A trapped particle with a non-parabolic dispersion

(a) A particle on the line has the energy K + 4x², with ħ = 1 and K = 4p⁴ − 16p³ + 8p, where p is its momentum. Enclose its lowest level, written 4E₀.
(b) As in (a), with K = 16p⁴ − 16p³ + 8p.
(c) As in (a), with K = 36p⁴ − 16p³ + 8p.

Bounds are rounded outwards (lower ones down, upper ones up). Gaps and percentages come from the rounded numbers as printed.

(a) In momentum space the trap acts as the kinetic energy and K as the potential. Renaming p as x and dividing by 4 gives H = −d²/dx² + V. Here V = x⁴ − 4x³ + 2x.

For real W(x), integrating ‖ψ′ + Wψ‖² by parts gives H = A†A + U, with A = d/dx + W and U = V + W′ − W². As A†A ≥ 0, E₀ ≥ inf U, and a number lies under U if the difference can be written with no negative term.

With W = ax², U = (1 − a²)x⁴ − 4x³ + (2a + 2)x, and inf U is largest near a = 0.0392. For W = x²/10,
  W′ = x/5 and W² = x⁴/100
  U = 99x⁴/100 − 4x³ + 11x/5
  U + 107/5 = 99x⁴/100 − 4x³ + 11x/5 + 107/5 = (x − 3)²[(99/100)(x + 97/99)² + 12139/94050] + (784/475)(x − 149/56)² ≥ 0
so E₀ ≥ −107/5 = −21.4.

With W = bx² + a, U = (1 − b²)x⁴ − 4x³ − 2abx² + (2b + 2)x − a², and inf U is largest near a = −4.20 and b = 0.514. For W = x²/2 − 25/6,
  W′ = x and W² = x⁴/4 − 25x²/6 + 625/36
  U = 3x⁴/4 − 4x³ + 25x²/6 + 3x − 625/36
  U + 109/6 = 3x⁴/4 − 4x³ + 25x²/6 + 3x + 29/36 = (3/4)(x² − 8x/3 − 4/5)² + (1/30)(x − 3)² + 23/900 ≥ 0
so E₀ ≥ −109/6 > −18.17.

Upper bound. The mean energy of any trial state is at least E₀. Take ψ = φ = e^(−2(x − 23/8)²), so that ψ′/φ = 23/2 − 4x. Averaging over the normalized φ², x is Gaussian with mean 23/8 and variance 1/8, so ⟨x⟩ = 23/8, ⟨x²⟩ = 537/64, ⟨x³⟩ = 12719/512 and ⟨x⁴⟩ = 305425/4096. Then
  kinetic = ⟨16x² − 92x + 529/4⟩ = 537/4 − 529/2 + 529/4 = 2
  potential = ⟨x⁴ − 4x³ + 2x⟩ = 305425/4096 − 12719/128 + 23/4 = −78031/4096
and E₀ ≤ 2 − 78031/4096 = −69839/4096 < −17.05.

So −18.17 ≤ E₀ ≤ −17.05, a gap of 28% of the zero-point energy (3.97). Numerically (uncertified) E₀ ≈ −17.089. On the same scale the lower bounds −21.40 and −18.17 miss it by 109% and 27%, and the upper by 0.98%.

(b) Here V = 4x⁴ − 4x³ + 2x.

With W = ax, U = 4x⁴ − 4x³ − a²x² + 2x + a, and inf U is largest near a = 1.73. For W = 3x/2,
  W′ = 3/2 and W² = 9x²/4
  U = 4x⁴ − 4x³ − 9x²/4 + 2x + 3/2
  U − 33/50 = 4x⁴ − 4x³ − 9x²/4 + 2x + 21/25 = 4(x² − x/2 − 9/20)² + (7/20)(x + 2/7)² + 1/700 ≥ 0
so E₀ ≥ 33/50 = 0.66.

With W = bx² + ax, U = (4 − b²)x⁴ − (2ab + 4)x³ − a²x² + (2b + 2)x + a, and inf U is largest near a = 1.51 and b = −0.616. For W = 3x/2 − x²/2,
  W′ = 3/2 − x and W² = x⁴/4 − 3x³/2 + 9x²/4
  U = 15x⁴/4 − 5x³/2 − 9x²/4 + x + 3/2
  U − 9/10 = 15x⁴/4 − 5x³/2 − 9x²/4 + x + 3/5 = (15/4)(x² − x/3 − 2/5)² + x²/3 ≥ 0
so E₀ ≥ 9/10 = 0.9.

Upper bound. Take ψ = φ = e^(−7x²/6), so that ψ′/φ = −7x/3. Averaging over the normalized φ², x is Gaussian with mean 0 and variance 3/14, so ⟨x⟩ = 0, ⟨x²⟩ = 3/14, ⟨x³⟩ = 0 and ⟨x⁴⟩ = 27/196. Then
  kinetic = ⟨49x²/9⟩ = 7/6
  potential = ⟨4x⁴ − 4x³ + 2x⟩ = 27/49
and E₀ ≤ 7/6 + 27/49 = 505/294 < 1.72.

So 0.90 ≤ E₀ ≤ 1.72, a gap of 39% of the zero-point energy (2.09). Numerically (uncertified) E₀ ≈ 1.624. On the same scale the lower bounds 0.66 and 0.90 miss it by 46% and 35%, and the upper by 4.6%.

(c) Here V = 9x⁴ − 4x³ + 2x.

With W = ax, U = 9x⁴ − 4x³ − a²x² + 2x + a, and inf U is largest near a = 2.20. For W = 2x,
  W′ = 2 and W² = 4x²
  U = 9x⁴ − 4x³ − 4x² + 2x + 2
  U − 1 = 9x⁴ − 4x³ − 4x² + 2x + 1 = 9(x² − 2x/9 − 3/10)² + (43/45)(x + 18/43)² + 97/4300 ≥ 0
so E₀ ≥ 1.

With W = bx² + ax, U = (9 − b²)x⁴ − (2ab + 4)x³ − a²x² + (2b + 2)x + a, and inf U is largest near a = 1.97 and b = −0.987. For W = 2x − x²,
  W′ = 2 − 2x and W² = x⁴ − 4x³ + 4x²
  U = 8x⁴ − 4x² + 2
  U − 3/2 = 8x⁴ − 4x² + 1/2 = 8(x² − 1/4)² ≥ 0
so E₀ ≥ 3/2 = 1.5.

Upper bound. Take ψ = φ = e^(−3x²/2), so that ψ′/φ = −3x. Averaging over the normalized φ², x is Gaussian with mean 0 and variance 1/6, so ⟨x⟩ = 0, ⟨x²⟩ = 1/6, ⟨x³⟩ = 0 and ⟨x⁴⟩ = 1/12. Then
  kinetic = ⟨9x²⟩ = 3/2
  potential = ⟨9x⁴ − 4x³ + 2x⟩ = 3/4
and E₀ ≤ 3/2 + 3/4 = 9/4 = 2.25.

So 1.50 ≤ E₀ ≤ 2.25, a gap of 29% of the zero-point energy (2.61). Numerically (uncertified) E₀ ≈ 2.190. On the same scale the lower bounds 1.00 and 1.50 miss it by 46% and 26%, and the upper by 2.3%.